Conditions for an energy difference from 2-RDM bounds: 10 electrons in 8 orbitals of fulminic acid with its C–N bond stretched to 2.15 Å

Fulminic acid (CHNO, SMILES C#[N+][O-]), with its C–N bond stretched from 1.15 to 2.15 Å. It lies along z. Bond lengths in Å: N–O 1.18. We keep 10 electrons in 8 atom-centred combinations of RHF/cc-pVDZ orbitals, and freeze the other 12. They are 1 = sp(N→O), 2 = sp(O→N), 3 = px(N), 4 = px(O), 5 = py(N), 6 = py(O), 7 = px(C), 8 = py(C).

H = Σ h_pq E_pq + ½ Σ (pq|rs)(E_pq E_rs − δ_qr E_ps), where E_pq = a_p†a_q + b_p†b_q, and a and b annihilate up and down electrons. Our bounds are for this finite model, defined by these rounded integrals, with h_pq = h_qp, (pq|rs) = (qp|rs) = (rs|pq) and all others zero. Repulsion integrals under 2 were replaced by their mean field. All energies are in millihartree.
h11 = −4916, h22 = −5462, h33 = −4262, h44 = −4703, h55 = −4262, h66 = −4703, h77 = −2616, h88 = −2616, h12 = −823, h34 = −175, h37 = 64, h47 = −24, h56 = −175, h58 = 64, h68 = −24
(11|11) = 983, (11|22) = 649, (11|33) = 736, (11|44) = 492, (11|55) = 736, (11|66) = 492, (11|77) = 219, (11|88) = 219, (22|22) = 1119, (22|33) = 470, (22|44) = 828, (22|55) = 470, (22|66) = 828, (22|77) = 171, (22|88) = 171, (33|33) = 735, (33|44) = 391, (33|55) = 660, (33|66) = 383, (33|77) = 236, (33|88) = 234, (44|44) = 822, (44|55) = 383, (44|66) = 739, (44|77) = 158, (44|88) = 158, (55|55) = 735, (55|66) = 391, (55|77) = 234, (55|88) = 236, (66|66) = 822, (66|77) = 158, (66|88) = 158, (77|77) = 540, (77|88) = 486, (88|88) = 540
(12|12) = 22, (13|13) = 76, (14|14) = 6, (15|15) = 76, (16|16) = 6, (23|23) = 3, (24|24) = 87, (25|25) = 3, (26|26) = 87, (34|34) = 6, (35|35) = 38, (37|37) = 3, (46|46) = 41, (56|56) = 6, (58|58) = 3, (78|78) = 27
(11|12) = 43, (11|34) = 13, (11|37) = −26, (11|56) = 13, (11|58) = −26, (22|12) = 31, (22|34) = 8, (22|37) = −13, (22|47) = 6, (22|56) = 8, (22|58) = −13, (22|68) = 6, (33|12) = 10, (33|37) = −20, (33|58) = −18, (44|12) = 3, (44|34) = −3, (44|37) = −9, (44|47) = 6, (44|56) = −3, (44|58) = −9, (44|68) = 5, (55|12) = 10, (55|37) = −18, (55|58) = −20, (66|12) = 3, (66|34) = −3, (66|37) = −9, (66|47) = 5, (66|56) = −3, (66|58) = −9, (66|68) = 6, (77|12) = −2, (77|34) = −4, (77|37) = −8, (77|47) = 8, (77|56) = −4, (77|58) = −7, (77|68) = 7, (88|12) = −2, (88|34) = −4, (88|37) = −7, (88|47) = 7, (88|56) = −4, (88|58) = −8, (88|68) = 8
(12|34) = 8, (12|56) = 8, (13|14) = 13, (13|17) = −7, (13|23) = 5, (13|24) = 22, (14|23) = 4, (14|24) = 6, (15|16) = 13, (15|18) = −7, (15|25) = 5, (15|26) = 22, (16|25) = 4, (16|26) = 6, (17|24) = −2, (18|26) = −2, (23|24) = 8, (25|26) = 8, (34|56) = 4, (35|46) = 4, (37|58) = 2

Let Δ be the energy of the lowest doublet with 9 electrons less that of the lowest singlet with 10, which is an ionization energy within these orbitals. The difference of two lower bounds only estimates Δ. A rigorous window takes each lower bound against the other state's upper bound, so its width is the sum of the two gaps. Which conditions narrow it? The variational 2-RDM (two-electron reduced density matrix) lower bound, or bootstrap, is a semidefinite program. Its unknowns are the one- and two-body moments (expectation values), and it minimizes ⟨H⟩ under conditions that the true state meets. The moments that it finds, the minimizer, need not be those of any state. They can be taken real, and averaged over spin rotations and the changes of orbitals' signs that leave H unchanged. For an open shell, averaging over rotations makes the program smaller but the bound weaker. We start with the sum rules ⟨N⟩ = 10, ⟨E_pq N⟩ = 10⟨E_pq⟩ and ⟨S²⟩ = 0 for the singlet, or ⟨N⟩ = 9, ⟨E_pq N⟩ = 9⟨E_pq⟩ and ⟨S²⟩ = ¾ for the doublet, and with ⟨O†O⟩ ≥ 0 for every O that removes two electrons (the P condition), adds two (Q) or moves one (G). At each step we try further conditions, going on to larger ones, up to a limit, if none gains much. We shortlist them by their results, and from that list keep for both states the cheapest that narrows the window at least three quarters as much as the best. Where a cost differs between the states we give the larger.

For orbital 1, say, α1 = a1†a1, β1 = b1†b1, α1′ = 1 − α1, n1 = E11, q1 = n1 − 1, S1 is its spin, and s1 projects on single occupation. Numbers are computed in floating point unless they are called proved. Proved bounds are rounded outwards. Unproved energies and gains can be off by 1 in their last digit, as we round them so that they add up. Working uses the printed numbers, an expectation value given without working uses the unrounded moments, and a 0 may be a small number rounded.

The upper bounds come from trial states. Their main configurations are given as the number of electrons in each orbital, with their weights rounded down.
With 10 electrons, the lowest singlet eigenvector is at −25108.275, with 11111221 10.8%, 11121112 10.8%, 02111221 5.3%, 02121112 5.3%, 11021221 3.9%, 11120212 3.9%.
With 9 electrons, an equal mixture of the two degenerate lowest doublet eigenvectors is at −24804.495, with 11121111 11.3%, 11111211 11.3%, 02121111 5.3%, 02111211 5.3%, 11211111 3.9%, 11112111 3.9%.
They put Δ at 303.780.

Step 1. P, Q and G leave gaps of 23.239 and 51.239. So the difference of the two lower bounds has an error of −28.000, and the window on Δ has width 74.478.

We look at the singlet. We show a few of the moments, rounded, in units of 10⁻³. We mostly pick ones that differ a lot from the trial state's, or that a test below depends on.
moment | meaning | trial state | minimizer
s7 | px(C) singly occupied | 518 | 579
q7q8 | excess electrons in px(C) times excess electrons in py(C) | 7 | −28
S3·S8 | spin correlation of px(N) and py(C) | −18 | −40
S5·S7 | spin correlation of py(N) and px(C) | −18 | −40
S7·S8 | spin correlation of px(C) and py(C) | 8 | 29
E42² | a pair from sp(O→N) to px(O) | −11 | −24
E62² | a pair from sp(O→N) to py(O) | −11 | −24
Against the trial state, the minimizer changes the terms of H that move no electrons by −49.74. Among the others, it saves most on moving a pair from sp(O→N) to px(O) (−1.20), then a pair from sp(O→N) to py(O) (−1.20), then a pair from px(N) to py(N) (−0.83).

To find the numbered tests, we scan thousands of simple inequalities at the minimizer, and pick a few that it breaks, favouring short ones with a large estimated gain. For contrast, we sometimes add one that it meets.

(1) X = q7 + q8, the electrons in px(C) and py(C) less 2, takes integer values, so X² ≥ X.
⟨X⟩ = ⟨q7 + q8⟩ = 410 + 410 = 820
⟨X²⟩ = ⟨2 − s7 − s8 + 2 q7q8⟩ = 2000 − 579 − 579 + 2(−28) = 786
⟨½X(X − 1)⟩ = ½(786) − ½(820) = −17, which is impossible. The trial state gives 33. Mixing in 17/50 ≈ 34% of the trial state would repair it, so alone it can close at most that much of the gap.

We look at the doublet.
moment | meaning | trial state | minimizer
s3 | px(N) singly occupied | 640 | 696
s4 | px(O) singly occupied | 496 | 567
S4·S8 | spin correlation of px(O) and py(C) | −51 | 6
S6·S7 | spin correlation of py(O) and px(C) | −51 | 6
E43 | an electron from px(N) to px(O) | 681 | 695
Against the trial state, the minimizer changes the terms of H that move no electrons by −37.35. Among the others, it saves most on moving an electron from px(N) to px(O) (−5.98), then an electron from py(N) to py(O) (−5.98), then an electron from px(N) to px(C) (−2.08).

(2) W = 8 S1·S2 + 3 S2·S3 vanishes unless sp(O→N) has an unpaired electron. If only orbital 1 has one too, W ≥ −6, and if only 3 has, W ≥ −9/4. If both have, W is 11/4 in the quartet and −25/4 or ¾ in the doublets. So W ≥ −(25/4) s2.
⟨(25/4) s2 + 8 S1·S2 + 3 S2·S3⟩ = (25/4)(558) + 8(−417) + 3(−34) = 49.5, so it holds. The trial state gives 105.

(3) X = q3 + q4, the electrons in px(N) and px(O) less 2, takes integer values, so X² ≥ X.
⟨X⟩ = ⟨q3 + q4⟩ = −2 + 363 = 361
⟨X²⟩ = ⟨2 − s3 − s4 + 2 q3q4⟩ = 2000 − 696 − 567 + 2(−220) = 297
⟨½X(X − 1)⟩ = ½(297) − ½(361) = −32, which is impossible. The trial state gives 4.2.

Erdahl's T1 condition is ⟨O†O + OO†⟩ ≥ 0 for any sum O of products of three annihilators. The three-body terms cancel. T2 is like T1, but for products of a creator followed by two annihilators. Braces limit O to some orbitals. Three sets in braces give the orbitals for each of O's three factors. Doublet or quartet limits O to that spin. We can ask that a few orbitals have a positive reduced density matrix, with only the electron numbers and spins that the other orbitals can complete. Its higher moments are new unknowns, shared with any other condition on those orbitals.
A condition's cost is its number of Lagrange multipliers: one for an equation or inequality, and r(r + 1)/2 for each spin block with r rows, which makes 6304 for P, Q and G. Its gain is the rise in the bound when we add it and solve again.
To search for good orbitals for a type of condition, we estimate the gains of many choices for one state, solve with up to three of the most promising, and list the best for that state. Other candidates may just take the orbitals of a numbered test. In all we solve with 13 conditions, and list 9.
condition | cost | singlet's gain | doublet's gain | error | width
(1) alone | 1 | 0.541 | 13.464 | −15.077 | 60.473
density matrix of {3,4} | 15 | 0.000 | 1.058 | −26.942 | 73.420
(1) for every choice of orbitals | 28 | 0.541 | 14.738 | −13.803 | 59.199
(3) for every choice of orbitals | 28 | 0.541 | 14.738 | −13.803 | 59.199
T1 on {2}{1,2}{3,4,5,6,7,8} | 192 | 1.380 | 1.409 | −27.971 | 71.689
(2) for every choice of orbitals | 336 | 0.000 | 0.000 | −28.000 | 74.478
T2 on {3,4,7}†{5,6,8}{5,6,8} | 423 | 0.448 | 1.297 | −27.151 | 72.733
quartet T2 on {3,5,6,8}†{3,5,6,7}{4,5,6,7} | 820 | 0.228 | 0.216 | −28.012 | 74.034
T1 on {2,3,4,5,6} | 875 | 0.031 | 6.674 | −21.357 | 67.773
We keep (1) alone, and the gaps become 22.698 and 37.775.

Step 2. The doublet has the larger gap.
moment | meaning | trial state | minimizer
s3 | px(N) singly occupied | 640 | 693
s5 | py(N) singly occupied | 640 | 693
S4·S8 | spin correlation of px(O) and py(C) | −51 | −5
S6·S7 | spin correlation of py(O) and px(C) | −51 | −5
E73 | an electron from px(N) to px(C) | 237 | 347

The negative eigenvalues of the whole T1 matrix, over spin orbitals, add up to −1119 in those units, with most weight on products of the orbitals 347 (6%), 568 (6%), 345 (4%) and 356 (4%). Those of T2 add up to −2854, led by 7†34 (2%), 8†56 (2%), 7†37 (1%) and 8†58 (1%).

(4) This tests the amplitude for moving an electron from px(N) to px(O) with the T1 operators u = a3b3a4, v = a3a4b4 and w = a3b3a7, writing (u,v) for ⟨u†v + vu†⟩.
(u,u) = ⟨α3β3α4 + α3′β3′α4′⟩ = ⟨1 − α3 − β3 − α4 + α3β3 + α3α4 + β3α4⟩ = 1000 − 524 − 524 − 696 + 177 + 221 + 404 = 58
(v,v) = ⟨α3α4β4 + α3′α4′β4′⟩ = ⟨1 − α3 − α4 − β4 + α3α4 + α3β4 + α4β4⟩ = 1000 − 524 − 696 − 696 + 221 + 404 + 423 = 132
(w,w) = ⟨α3β3α7 + α3′β3′α7′⟩ = ⟨1 − α3 − β3 − α7 + α3β3 + α3α7 + β3α7⟩ = 1000 − 524 − 524 − 529 + 177 + 185 + 341 = 126
(u,v) = ⟨b4†b3 − b4†b3α3 − b4†b3α4⟩ = 332 − 182 − 260 = −110
(u,w) = ⟨−a7†a4 + a7†a4α3 + a7†a4β3⟩ = −(−112) + (−120) + (−34) = −42
(v,w) = ⟨−a7†b3†b4a4⟩ = 33
For O = 5u + 3v + w, (O,O) = 25(58) + 9(132) + 126 + 30(−110) + 10(−42) + 6(33) = −758, which is impossible. The trial state gives 313.

(5) X = q5 + q6, the electrons in py(N) and py(O) less 2, takes integer values, so X² ≥ X.
⟨X⟩ = ⟨q5 + q6⟩ = 48 + 393 = 441
⟨X²⟩ = ⟨2 − s5 − s6 + 2 q5q6⟩ = 2000 − 693 − 546 + 2(−190) = 381
⟨½X(X − 1)⟩ = ½(381) − ½(441) = −30, which is impossible. The trial state gives 4.2.

We solve with 20 conditions, and list 11. From a long list like this one we also drop some at random, but never the best of all for that state.
condition | cost | singlet's gain | doublet's gain | error | width
(4) with any coefficients | 6 | 0.000 | 0.882 | −14.195 | 59.591
density matrix of {5,6} | 15 | 0.000 | 0.906 | −14.171 | 59.567
(5) for every choice of orbitals | 28 | 0.000 | 1.274 | −13.803 | 59.199
T2 on {3,4,7}†{5,6,8}{5,6,8} | 423 | 0.362 | 1.633 | −13.806 | 58.478
quartet T2 on {3,4,5,6,7,8}†{5,7,8}{6,7,8} | 666 | 0.185 | 0.189 | −15.073 | 60.099
quartet T2 on {3,4,7,8}†{3,5,6,8}{4,5,6,8} | 820 | 0.352 | 0.294 | −15.135 | 59.827
T1 on {3,4,5,6,7} | 875 | 0.173 | 4.456 | −10.794 | 55.844
T1 on {3,4,6,7}{3,5,6,8}{3,4,5,7,8} | 2421 | 0.568 | 7.890 | −7.755 | 52.015
T1 on {3,4,5,6,7,8} | 2695 | 0.621 | 8.926 | −6.772 | 50.926
quartet T2 on {3,5,6,7,8}†{3,5,6,7,8}{4,5,6,7,8} | 2850 | 1.554 | 1.383 | −15.248 | 57.536
T2 on {5,6,8}†{3,6,7,8}{3,5,6,7,8} | 3093 | 0.058 | 0.549 | −14.586 | 59.866
We keep T1 on {3,4,6,7}{3,5,6,8}{3,4,5,7,8}, and the gaps become 22.130 and 29.885.

Step 3. The doublet has the larger gap. The unit is now 10⁻⁴.
moment | meaning | trial state | minimizer
s2 | sp(O→N) singly occupied | 5443 | 5575
q5q8 | excess electrons in py(N) times excess electrons in py(C) | −229 | −559
S4·S8 | spin correlation of px(O) and py(C) | −505 | −259
S6·S7 | spin correlation of py(O) and px(C) | −505 | −231
E73 | an electron from px(N) to px(C) | 2371 | 3322

(6) X = q5 + q6 + q8, the electrons in py(N), py(O) and py(C) less 3, takes integer values, so X² ≥ X.
⟨X⟩ = ⟨q5 + q6 + q8⟩ = 404 + 3963 + 653 = 5020
⟨X²⟩ = ⟨3 − s5 − s6 − s8 + 2 q5q6 + 2 q5q8 + 2 q6q8⟩ = 30000 − 6779 − 5251 − 8902 + 2(−1807) + 2(−559) + 2(3) = 4342
⟨½X(X − 1)⟩ = ½(4342) − ½(5020) = −339, which is impossible. The trial state gives 24.5.

(7) This tests the amplitude for moving an electron from sp(N→O) to sp(O→N) with the T1 operators u = a1b1a2 and v = a1a2b2.
(u,u) = ⟨α1β1α2 + α1′β1′α2′⟩ = ⟨1 − α1 − β1 − α2 + α1β1 + α1α2 + β1α2⟩ = 10000 − 4414 − 4414 − 5598 + 1631 + 13 + 2791 = 9
(v,v) = ⟨α1α2β2 + α1′α2′β2′⟩ = ⟨1 − α1 − α2 − β2 + α1α2 + α1β2 + α2β2⟩ = 10000 − 4414 − 5598 − 5598 + 13 + 2791 + 2811 = 5
(u,v) = ⟨b2†b1 − b2†b1α1 − b2†b1α2⟩ = 4846 − 2079 − 2749 = 18
For O = u − v, (O,O) = 9 + 5 − 2(18) = −22, which is impossible. The trial state gives 12.2.

T2′ extends T2 by letting each of its two squares add its own single annihilators, on any of the same orbitals, to O.
We solve with 19 conditions, and list 11.
condition | cost | singlet's gain | doublet's gain | error | width
(6) alone | 1 | 0.000 | 0.440 | −7.315 | 51.575
T1 on {1,2} | 3 | 0.024 | 0.305 | −7.474 | 51.686
density matrix of {1,2,4,6} | 944 | 2.233 | 3.330 | −6.658 | 46.452
T2 on {1,2,3,4,5,6,7}†{1}{2,3,5} | 1134 | 1.360 | 1.974 | −7.141 | 48.681
quartet T2 on {1,2,3,4,6,7,8}†{1,3,4,5}{2,3,4,5} | 2485 | 1.373 | 2.506 | −6.622 | 48.136
T1 on {2,8}{1,2,6,8}{1,3,4,5,6,7,8} | 2511 | 1.250 | 2.385 | −6.620 | 48.380
T1 on {1,2,3,4,5,6} | 2695 | 1.363 | 1.861 | −7.257 | 48.791
T2′ on {1,2,4,6} | 2928 | 1.425 | 2.514 | −6.666 | 48.076
quartet T2 on {1,2,3,4,5,6,8}†{1,3,4,5,6}{2,3,4,5,6} | 5565 | 2.429 | 3.190 | −6.994 | 46.396
T2 on {1,3,4,5,7,8}†{1,3,7}{2,4,7} | 6429 | 1.098 | 1.163 | −7.690 | 49.754
T1 on {1,2,3,4,5,6,7} | 6958 | 1.947 | 3.163 | −6.539 | 46.905
We keep the density matrix of {1,2,4,6}, and the gaps become 19.897 and 26.555.

Step 4. The doublet has the larger gap. The unit is now 10⁻³.
moment | meaning | trial state | minimizer
s8 | py(C) singly occupied | 932 | 890
q3q7 | excess electrons in px(N) times excess electrons in px(C) | −23 | −57
S6·S7 | spin correlation of py(O) and px(C) | −51 | −25
E73 | an electron from px(N) to px(C) | 237 | 332
E43q7 | an electron from px(N) to px(O), times excess electrons in px(C) | 43 | 87

(8) X = q3 + q4 + q7, the electrons in px(N), px(O) and px(C) less 3, takes integer values, so X² ≥ X.
⟨X⟩ = ⟨q3 + q4 + q7⟩ = 40 + 393 + 61 = 494
⟨X²⟩ = ⟨3 − s3 − s4 − s7 + 2 q3q4 + 2 q3q7 + 2 q4q7⟩ = 3000 − 670 − 527 − 892 + 2(−184) + 2(−57) + 2(1) = 431
⟨½X(X − 1)⟩ = ½(431) − ½(494) = −31.5, which is impossible. The trial state gives 2.5.

(9) This tests the amplitude for moving an electron from px(N) to px(O) with the T1 operators u = a3a7b7, v = a4a7b7 and w = a3b4a7.
(u,u) = ⟨α3α7β7 + α3′α7′β7′⟩ = ⟨1 − α3 − α7 − β7 + α3α7 + α3β7 + α7β7⟩ = 26
(v,v) = ⟨α4α7β7 + α4′α7′β7′⟩ = ⟨1 − α4 − α7 − β7 + α4α7 + α4β7 + α7β7⟩ = 54
(w,w) = ⟨α3β4α7 + α3′β4′α7′⟩ = ⟨1 − α3 − β4 − α7 + α3β4 + α3α7 + β4α7⟩ = 238
(u,v) = ⟨−a4†a3 + a4†a3α7 + a4†a3β7⟩ = 44
(u,w) = ⟨b7†b4 − b7†b4α3 − b7†b4α7⟩ = −12
(v,w) = ⟨−a4†b7†b4a3⟩ = 54
For O = 5u − 4v + w, (O,O) = 25(26) + 16(54) + 238 − 40(44) + 10(−12) − 8(54) = −560, which is impossible. The trial state gives 308.

We solve with 11 conditions, and list 7.
condition | cost | singlet's gain | doublet's gain | error | width
(8) alone | 1 | 0.000 | 0.397 | −6.261 | 46.055
(8) for every choice of orbitals | 56 | 0.000 | 0.434 | −6.224 | 46.018
density matrix of {3,4,7} | 105 | 0.094 | 0.822 | −5.930 | 45.536
quartet T2 on {2,3,4,5,6}†{1,3,4,5,6,7}{2,3,4,5,6,7} | 5565 | 0.974 | 0.629 | −7.003 | 44.849
T1 on {1,2,3,4,5,6,8} | 6958 | 1.145 | 1.804 | −5.999 | 43.503
quartet T2 on {1,2,3,4,5,6,7,8}†{1,3,4,5,6}{2,3,4,5,6} | 7260 | 1.611 | 1.964 | −6.305 | 42.877
T2′ on {4,5,6,7,8}†{3,7,8}{4,5,7,8} | 7363 | 2.397 | 1.632 | −7.423 | 42.423
We keep quartet T2 on {1,2,3,4,5,6,7,8}†{1,3,4,5,6}{2,3,4,5,6}, and the gaps become 18.286 and 24.591.

Step 5. The doublet has the larger gap.
moment | meaning | trial state | minimizer
s7 | px(C) singly occupied | 932 | 889
s8 | py(C) singly occupied | 932 | 887
q5q8 | excess electrons in py(N) times excess electrons in py(C) | −23 | −61
E73 | an electron from px(N) to px(C) | 237 | 328
E65q8 | an electron from py(N) to py(O), times excess electrons in py(C) | 43 | 94

(10) This tests the amplitude for moving an electron from py(N) to py(O) with the T1 operators u = a5a8b8, v = a6a8b8 and w = a5b6a8.
(u,u) = ⟨α5α8β8 + α5′α8′β8′⟩ = ⟨1 − α5 − α8 − β8 + α5α8 + α5β8 + α8β8⟩ = 26
(v,v) = ⟨α6α8β8 + α6′α8′β8′⟩ = ⟨1 − α6 − α8 − β8 + α6α8 + α6β8 + α8β8⟩ = 55
(w,w) = ⟨α5β6α8 + α5′β6′α8′⟩ = ⟨1 − α5 − β6 − α8 + α5β6 + α5α8 + β6α8⟩ = 247
(u,v) = ⟨−a6†a5 + a6†a5α8 + a6†a5β8⟩ = 47
(u,w) = ⟨b8†b6 − b8†b6α5 − b8†b6α8⟩ = −9
(v,w) = ⟨−a6†b8†b6a5⟩ = 55
For O = 5u − 4v + w, (O,O) = 25(26) + 16(55) + 247 − 40(47) + 10(−9) − 8(55) = −633, which is impossible. The trial state gives 308.

We solve with 11 conditions, and list 7.
condition | cost | singlet's gain | doublet's gain | error | width
(10) with any coefficients | 6 | 0.000 | 0.285 | −6.020 | 42.592
T1 on {8}{5,6}{6,8} | 16 | 0.000 | 0.373 | −5.932 | 42.504
T2′ on {5,6,8}†{3,4,7}{3,4,7} | 825 | 0.280 | 0.802 | −5.783 | 41.795
T2′ on {3,4,7,8} | 2928 | 0.770 | 0.274 | −6.801 | 41.833
T2 on {3,4,5,6,7,8}†{3,4,7}{3,4,7,8} | 4761 | 0.651 | 0.939 | −6.017 | 41.287
T1 on {1,2,3,4,5,6,8} | 6958 | 0.493 | 1.250 | −5.548 | 41.134
T1 on {1,2,3,4,5,6,7} | 6958 | 0.488 | 1.202 | −5.591 | 41.187
We keep T2 on {3,4,5,6,7,8}†{3,4,7}{3,4,7,8}, and the gaps become 17.635 and 23.652.

Step 6. The doublet has the larger gap.
moment | meaning | trial state | minimizer
s7 | px(C) singly occupied | 932 | 886
S5·S7 | spin correlation of py(N) and px(C) | −124 | −91
E73 | an electron from px(N) to px(C) | 237 | 316
E85 | an electron from py(N) to py(C) | 237 | 328
E85q2 | an electron from py(N) to py(C), times excess electrons in sp(O→N) | 22 | 37

(11) This tests the amplitude for moving an electron from py(N) to py(C) with the T1 operators u = a1a2b8, v = a1a2b5 and w = b1a2a5.
(u,u) = ⟨α1α2β8 + α1′α2′β8′⟩ = ⟨1 − α1 − α2 − β8 + α1α2 + α1β8 + α2β8⟩ = −1, which is already impossible
(v,v) = ⟨α1α2β5 + α1′α2′β5′⟩ = ⟨1 − α1 − α2 − β5 + α1α2 + α1β5 + α2β5⟩ = 1
(w,w) = ⟨β1α2α5 + β1′α2′α5′⟩ = ⟨1 − β1 − α2 − α5 + β1α2 + β1α5 + α2α5⟩ = 257
(u,v) = ⟨−b8†b5 + b8†b5α1 + b8†b5α2⟩ = 3
(u,w) = ⟨−a1†b8†b1a5⟩ = −1
(v,w) = ⟨−a1†b5†b1a5⟩ = 16
For O = 14u − 12v + w, (O,O) = 196(−1) + 144(1) + 257 − 336(3) + 28(−1) − 24(16) = −1215, which is impossible. The trial state gives 379. So alone it can close at most 1215/1594 ≈ 76% of the gap.

We solve with 11 conditions, and list 7.
condition | cost | singlet's gain | doublet's gain | error | width
(11) alone | 1 | 0.000 | 0.109 | −5.908 | 41.178
T1 on {1,2,5,8} | 220 | 0.004 | 0.156 | −5.865 | 41.127
quartet T2 on {3,4,5,6,7,8}†{3,5,6,7}{4,5,6,7} | 1830 | 0.131 | 0.172 | −5.976 | 40.984
T2′ on {3,5,7,8} | 2928 | 1.207 | 0.000 | −7.224 | 40.080
T2′ on {3,4,5,6,7,8}†{5,7,8}{5,6,7,8} | 5919 | 1.987 | 0.711 | −7.293 | 38.589
T1 on {1,2,3,4,5,6,8} | 6958 | 0.568 | 0.984 | −5.601 | 39.735
T2 on {3,4,7,8}†{3,5,7,8}{4,6,7,8} | 7706 | 0.213 | 0.366 | −5.864 | 40.708
We keep T2′ on {3,4,5,6,7,8}†{5,7,8}{5,6,7,8}, and the gaps become 15.648 and 22.941. The window is narrower, but the two errors cancel less well than before.

For comparison, P, Q and G would leave 19.594 and 33.219 with all of T1 at a cost of 15792, or 5.812 and 27.205 with all of T2′ at a cost of 164856.

For the member of the multiplet with Sz = S, which S₊ annihilates, instead of the average over rotations, P, Q and G alone would cost 18200 and leave an energy gap of 43.870 for the doublet.

For the conditions that we kept, the Lagrange multipliers write H as a constant plus terms with nonnegative expectation values (a sum-of-squares certificate, too long to print). Rounding them and the trial states, checking in exact arithmetic and rounding the result outwards proves −25123.923 ≤ E(singlet) ≤ −25108.274 and −24827.437 ≤ E(doublet) ≤ −24804.495.
So 280.837 ≤ Δ ≤ 319.428.